Onsager's bound for 33 line charges in a round harmonic trap

33 classical line charges (or point vortices) move in a plane: 25 of kind A (charge q = 1, stiffness s = 1) and 8 of kind B (charge q = 1, stiffness s = 8). A pair at distance r has the energy −qq′ ln r, and the trap gives each particle qsρ²/2, where ρ is its distance from the centre. Enclose the lowest energy E₀.

Bounds are rounded outwards (lower ones down, upper ones up). Percentage gaps come from the printed bounds.

Onsager's idea is to smear each charge over a disc of radius a. By Newton's theorem that can only lower the repulsions, and it adds the self-energy q²(1/8 − ½ ln a). The result is a charged fluid, whose energy is convex in its density, so it can't lie below the fluid's equilibrium.

The fluid. A layer that encloses the charge y balances at ρ² = y/s, and adds (y/2)(1 − ln(y/s)) per unit charge, whose integral is y²(3/8 − ¼ ln(y/s)). Stiffer kinds lie inside, with empty gaps between them.
kind | y | ρ | energy
B | 0 to 8 | 0 to 1 | 24.000000
A | 8 to 33 | 2.828 to 5.745 | −534.278119
The total is −510.278119.

Smearing also raises a particle's trap energy by (1/4)qsa². The two costs are least at a² = q/s, when the disc has the fluid's density, and then total q²(3/8 − ½ ln a). The table uses the unrounded a.
kind | a | cost each | cost in all
A | 1 | 0.375 | 9.375000
B | 0.3536 | 0.89486039 | 7.158883
Subtracting 16.533883 gives E₀ ≥ −526.813.

The best of 300 numerical descents gives −526.813 ≤ E₀ ≤ −526.362. Its particles lie at these ρ:
kind | fluid | crystal | 2a | median distance to the nearest particle of any kind
A | 2.83–5.74 | 10 at 3.51–3.59, 15 at 4.97–5.05 | 2.00 | 1.67
B | 0.00–1.00 | 1 at 0.00, 7 at 0.71 | 0.71 | 0.61

Overlapping discs account for 13.3% of the gap (uncertified, from unrounded values): 15 AA pairs within 2.00, the closest at 1.54 (11.8%) and 10 BB pairs within 0.71, the closest at 0.61 (1.5%). The rest is the smeared crystal's energy above the fluid's. Relative to Σq² = 33, the gap is 1.4%. Other shapes, each at its best size, do no better:
smearing | lower bound | gap
hollow rings | −528.41 | 6.2%
Gaussian clouds | −527.45 | 3.3%
discs of one radius, 0.609 | −530.84 | 14%